Local energies for the spin-1/2 XXZ model on a graph of six sites and seven bonds

The bonds ⟨ij⟩ are 1–2, 1–3, 2–4, 3–4, 3–5, 4–5, 4–6. H = Σ J [Δ SᵢᶻSⱼᶻ − SᵢˣSⱼˣ − SᵢʸSⱼʸ], in the sector whose total Sᶻ is N below its maximum. Enclose the lowest eigenvalue E₀ for
  (a) N = 3; J = 4 on 3–4 and 8 elsewhere; Δ = −2
  (b) N = 3; J = 4; Δ = 1/2

Bounds are rounded outwards (lower ones down, upper ones up). Percentages come from the rounded numbers as printed.

(a) No off-diagonal element is positive, so by Perron–Frobenius some ground state is nonnegative and has every symmetry. Up to flipping all spins, the amplitudes (with their weights) are ψ₁ on ↓↓↓↑↑↑ (2), ψ₂ on ↓↓↑↓↑↑ (2), ψ₃ on ↓↓↑↑↓↑ (2), ψ₄ on ↓↓↑↑↑↓ (2), ψ₅ on ↓↑↓↓↑↑ (2), ψ₆ on ↓↑↓↑↓↑ (2), ψ₇ on ↓↑↓↑↑↓ (2), ψ₈ on ↓↑↑↓↓↑ (2), ψ₉ on ↓↑↑↓↑↓ (2), ψ₁₀ on ↓↑↑↑↓↓ (2). The weight w counts the configurations that share an amplitude. H is symmetric for the squared norm Σ wψ², and ⟨H⟩ = Σ wψ(Hψ)/Σ wψ². On the amplitudes, H acts as
  (Hψ)₁ = −6ψ₁ − 2ψ₂ − 4ψ₃ − 4ψ₅
  (Hψ)₂ = −2ψ₁ + 2ψ₂ − 4ψ₃ − 4ψ₄ − 4ψ₁₀
  (Hψ)₃ = −4ψ₁ − 4ψ₂ + 6ψ₃ − 4ψ₈ − 4ψ₉
  (Hψ)₄ = −4ψ₂ − 2ψ₄ − 4ψ₈ − 4ψ₉
  (Hψ)₅ = −4ψ₁ + 14ψ₅ − 4ψ₆ − 4ψ₇ − 4ψ₈ − 4ψ₁₀
  (Hψ)₆ = −4ψ₅ − 6ψ₆ − 2ψ₈ − 4ψ₉
  (Hψ)₇ = −4ψ₅ + 2ψ₇ − 4ψ₈ − 2ψ₉ − 4ψ₁₀
  (Hψ)₈ = −4ψ₃ − 4ψ₄ − 4ψ₅ − 2ψ₆ − 4ψ₇ + 18ψ₈ − 4ψ₁₀
  (Hψ)₉ = −4ψ₃ − 4ψ₄ − 4ψ₆ − 2ψ₇ + 10ψ₉ − 4ψ₁₀
  (Hψ)₁₀ = −4ψ₂ − 4ψ₅ − 4ψ₇ − 4ψ₈ − 4ψ₉ + 14ψ₁₀
The row sums are −16, −12, −10, −14, −6, −16, −12, −4, −8, −6, so E₀ ≥ −16 (Gershgorin).

For any positive ψ, the lowest level is a weighted average of the entry-by-entry ratios Hψ/ψ, as the overlap of ψ with that nonnegative ground state shows. So the least ratio is a lower bound (Barta), while ⟨H⟩ is an upper bound. ψ = (6, 5, 4, 5, 3, 5, 3, 3, 4, 3) gives Hψ = (−74, −50, −48, −58, −38, −64, −38, −28, −34, −30), with ratios of about −12.33, −10, −12, −11.6, −12.67, −12.8, −12.67, −9.33, −8.5, −10. The least gives E₀ ≥ −64/5 = −12.8, and ⟨H⟩ = (−888 − 500 − 384 − 580 − 228 − 640 − 228 − 168 − 272 − 180)/(72 + 50 + 32 + 50 + 18 + 50 + 18 + 18 + 32 + 18) = −2034/179 ≤ −11.3631.

ψ = (19, 12, 11, 13, 10, 17, 9, 8, 10, 8) gives Hψ = (−222, −142, −130, −146, −104, −198, −106, −94, −114, −84), with ratios of about −11.68, −11.83, −11.82, −11.23, −10.4, −11.65, −11.78, −11.75, −11.4, −10.5. The least gives E₀ ≥ −71/6 ≥ −11.8334, and ⟨H⟩ = (−8436 − 3408 − 2860 − 3796 − 2080 − 6732 − 1908 − 1504 − 2280 − 1344)/(722 + 288 + 242 + 338 + 200 + 578 + 162 + 128 + 200 + 128) ≤ −11.5030.

Hence −11.8334 ≤ E₀ ≤ −11.5030, a gap of 6.0% of the trial energy's depth below the best unsymmetrized configuration (at −6). Numerically (uncertified) E₀ ≈ −11.5119, so the lower bound has 97% of the slack.

(b) Now
  (Hψ)₁ = (1/2)ψ₁ − 2ψ₂ − 2ψ₃ − 2ψ₅
  (Hψ)₂ = −2ψ₁ − (1/2)ψ₂ − 2ψ₃ − 2ψ₄ − 2ψ₁₀
  (Hψ)₃ = −2ψ₁ − 2ψ₂ − (1/2)ψ₃ − 2ψ₈ − 2ψ₉
  (Hψ)₄ = −2ψ₂ + (1/2)ψ₄ − 2ψ₈ − 2ψ₉
  (Hψ)₅ = −2ψ₁ − (3/2)ψ₅ − 2ψ₆ − 2ψ₇ − 2ψ₈ − 2ψ₁₀
  (Hψ)₆ = −2ψ₅ + (1/2)ψ₆ − 2ψ₈ − 2ψ₉
  (Hψ)₇ = −2ψ₅ − (1/2)ψ₇ − 2ψ₈ − 2ψ₉ − 2ψ₁₀
  (Hψ)₈ = −2ψ₃ − 2ψ₄ − 2ψ₅ − 2ψ₆ − 2ψ₇ − (5/2)ψ₈ − 2ψ₁₀
  (Hψ)₉ = −2ψ₃ − 2ψ₄ − 2ψ₆ − 2ψ₇ − (3/2)ψ₉ − 2ψ₁₀
  (Hψ)₁₀ = −2ψ₂ − 2ψ₅ − 2ψ₇ − 2ψ₈ − 2ψ₉ − (3/2)ψ₁₀
The row sums are −11/2, −17/2, −17/2, −11/2, −23/2, −11/2, −17/2, −29/2, −23/2, −23/2, so E₀ ≥ −29/2.

ψ = (2, 3, 3, 3, 5, 3, 4, 6, 4, 5) gives Hψ = (−21, −55/2, −63/2, −49/2, −95/2, −57/2, −42, −61, −42, −103/2), with ratios of about −10.5, −9.17, −10.5, −8.17, −9.5, −9.5, −10.5, −10.17, −10.5, −10.3. The least gives E₀ ≥ −21/2 = −10.5, and ⟨H⟩ = (−84 − 165 − 189 − 147 − 475 − 171 − 336 − 732 − 336 − 515)/(8 + 18 + 18 + 18 + 50 + 18 + 32 + 72 + 32 + 50) = −1575/158 ≤ −9.9683.

ψ = (7, 9, 10, 8, 15, 9, 13, 19, 13, 16) gives Hψ = (−129/2, −173/2, −101, −78, −301/2, −179/2, −265/2, −379/2, −263/2, −162), with ratios of about −9.21, −9.61, −10.1, −9.75, −10.03, −9.94, −10.19, −9.97, −10.12, −10.125. The least gives E₀ ≥ −265/26 ≥ −10.1924, and ⟨H⟩ = (−903 − 1557 − 2020 − 1248 − 4515 − 1611 − 3445 − 7201 − 3419 − 5184)/(98 + 162 + 200 + 128 + 450 + 162 + 338 + 722 + 338 + 512) ≤ −10.0009.

Hence −10.1924 ≤ E₀ ≤ −10.0009, a gap of 2.6% of the trial energy's depth below the best unsymmetrized configuration (at −5/2). Numerically E₀ ≈ −10.0058, so the lower bound has 97% of the slack.